Testing the harmonic approximation for a soft Coulomb potential on the half-line

(a) A particle on the half-line x > 0, with ψ(0) = 0, has H = −d²/dx² + V with V = −6/√(1 + x²) − 2/(1 + x²)^(3/2) (ħ²/2m = 1). E₀ is its lowest energy. Let C be the estimate of E₀ from the harmonic approximation at the minimum of V. Prove or refute the claim E₀ ≥ C.
(b) As in (a), with V = −6/√(1 + x²) − 10/(1 + x²)^(3/2).
(c) As in (a), with V = −6/√(1 + x²) − 16/(1 + x²)^(3/2).

Bounds are rounded outwards (lower ones down, upper ones up), and in the proof C is rounded towards E₀. Gaps and percentages come from the rounded numbers as printed.

(a) Writing ψ = xf(x) makes f a radial function in 3 dimensions, with ∇²f = f″ + 2f′/x and weight x². Put y = 1/√(1 + x²) ∈ (0, 1], so that y′ = −xy³, x² = 1/y² − 1 and V = −6y − 2y³.

V is least at x = 0, where V ≈ −8 + 6x², a 3-dimensional oscillator. So C = −8 + 3√6 > −0.652.

Take f = φ = y³, so that f′/φ = −3xy². Averaging over the normalized φ², ⟨yⁿ⁺²⟩/⟨yⁿ⟩ = (n + 3)/(n + 6) and ⟨y⟩ = 32/(15π) (a ratio of beta functions), so ⟨y⟩ = 32/(15π), ⟨y²⟩ = 1/2, ⟨y³⟩ = 128/(105π) and ⟨y⁴⟩ = 5/16. Then
  kinetic = ⟨9y² − 9y⁴⟩ = 9/2 − 45/16 = 27/16
  potential = ⟨−6y − 2y³⟩ = −64/(5π) − 256/(105π) = −320/(21π)
and E₀ ≤ 27/16 − 320/(21π) < −3.162. That is less than C, so the claim is false.

A valid lower bound. For real W(x), integrating ‖f′ + Wf‖² by parts gives H = A†A + U, with A = d/dx + W and U = V + div W − W², where div W = W′ + 2W/x. As A†A ≥ 0, E₀ ≥ inf U, and a number lies under U if the difference can be written with no negative term. With W = axy, U = −a² + (2a − 6)y + a²y² + (a − 2)y³, and inf U is largest near a = 1.58. For W = 8xy/5,
  div W = 16y/5 + 8y³/5 and W² = 64/25 − 64y²/25
  U = −64/25 − 14y/5 + 64y²/25 − 2y³/5
  U + 2133/625 = 533/625 − 14y/5 + 64y²/25 − 2y³/5 = (y − 3/5)²(27/25 − 2y/5) + (y − 17/25)² + 1/625 ≥ 0
so E₀ ≥ −2133/625 > −3.413.

So −3.413 ≤ E₀ ≤ −3.162, a gap of 7.5% of the binding energy. Numerically (uncertified) E₀ ≈ −3.3608. On the same scale the lower bound misses it by 1.6%, and the upper by 5.9%. C ≈ −0.6515 lies above the numerical E₀ by 81% of that scale.

(b) Put y = 1/√(1 + x²) ∈ (0, 1], so that y′ = −xy³, x² = 1/y² − 1 and V = −6y − 10y³.

V is least at x = 0, where V ≈ −16 + 18x², a 3-dimensional oscillator. So C = −16 + 3√18 = 9√2 − 16 > −3.28.

Take f = φ = y⁴, so that f′/φ = −4xy². Averaging over the normalized φ², ⟨yⁿ⁺²⟩/⟨yⁿ⟩ = (n + 5)/(n + 8) and ⟨y⟩ = 256/(105π) (a ratio of beta functions), so ⟨y⟩ = 256/(105π), ⟨y²⟩ = 5/8, ⟨y³⟩ = 512/(315π) and ⟨y⁴⟩ = 7/16. Then
  kinetic = ⟨16y² − 16y⁴⟩ = 10 − 7 = 3
  potential = ⟨−6y − 10y³⟩ = −512/(35π) − 1024/(63π) = −9728/(315π)
and E₀ ≤ 3 − 9728/(315π) < −6.83. That is less than C, so the claim is false.

A valid lower bound. With W = axy², U = −6y + (a − a²)y² − 10y³ + (a² + 2a)y⁴, and inf U is largest near a = 3.38. For W = 3xy²,
  div W = 3y² + 6y⁴ and W² = 9y² − 9y⁴
  U = −6y − 6y² − 10y³ + 15y⁴
  U + 39/5 = 39/5 − 6y − 6y² − 10y³ + 15y⁴ = 15(y² − y/3 − 9/20)² + (35/6)(y − 9/10)² + 3/80 ≥ 0
so E₀ ≥ −39/5 = −7.8.

So −7.80 ≤ E₀ ≤ −6.83, a gap of 14% of the binding energy. Numerically (uncertified) E₀ ≈ −6.945. On the same scale the lower bound misses it by 12%, and the upper by 1.7%. C ≈ −3.272 lies above the numerical E₀ by 53% of that scale.

(c) Put y = 1/√(1 + x²) ∈ (0, 1], so that y′ = −xy³, x² = 1/y² − 1 and V = −6y − 16y³.

V is least at x = 0, where V ≈ −22 + 27x², a 3-dimensional oscillator. So C = −22 + 3√27 = 9√3 − 22 > −6.42.

Take f = φ = y^(9/2), so that f′/φ = −9xy²/2. Averaging over the normalized φ², ⟨yⁿ⁺²⟩/⟨yⁿ⟩ = (n + 6)/(n + 9) and ⟨y⟩ = 525π/2048 (a ratio of beta functions), so ⟨y⟩ = 525π/2048, ⟨y²⟩ = 2/3, ⟨y³⟩ = 735π/4096 and ⟨y⁴⟩ = 16/33. Then
  kinetic = ⟨81y²/4 − 81y⁴/4⟩ = 27/2 − 108/11 = 81/22
  potential = ⟨−6y − 16y³⟩ = −1575π/1024 − 735π/256 = −4515π/1024
and E₀ ≤ 81/22 − 4515π/1024 < −10.17. That is less than C, so the claim is false.

A valid lower bound. With W = axy², U = −6y + (a − a²)y² − 16y³ + (a² + 2a)y⁴, and inf U is largest near a = 4.22. For W = 4xy²,
  div W = 4y² + 8y⁴ and W² = 16y² − 16y⁴
  U = −6y − 12y² − 16y³ + 24y⁴
  U + 89/8 = 89/8 − 6y − 12y² − 16y³ + 24y⁴ = (y − 7/8)²(89/8 + 26y + 24y²) + 4(y − 103/128)² + 71/4096 ≥ 0
so E₀ ≥ −89/8 > −11.13.

So −11.13 ≤ E₀ ≤ −10.17, a gap of 9.3% of the binding energy. Numerically (uncertified) E₀ ≈ −10.315. On the same scale the lower bound misses it by 7.9%, and the upper by 1.4%. C ≈ −6.412 lies above the numerical E₀ by 38% of that scale.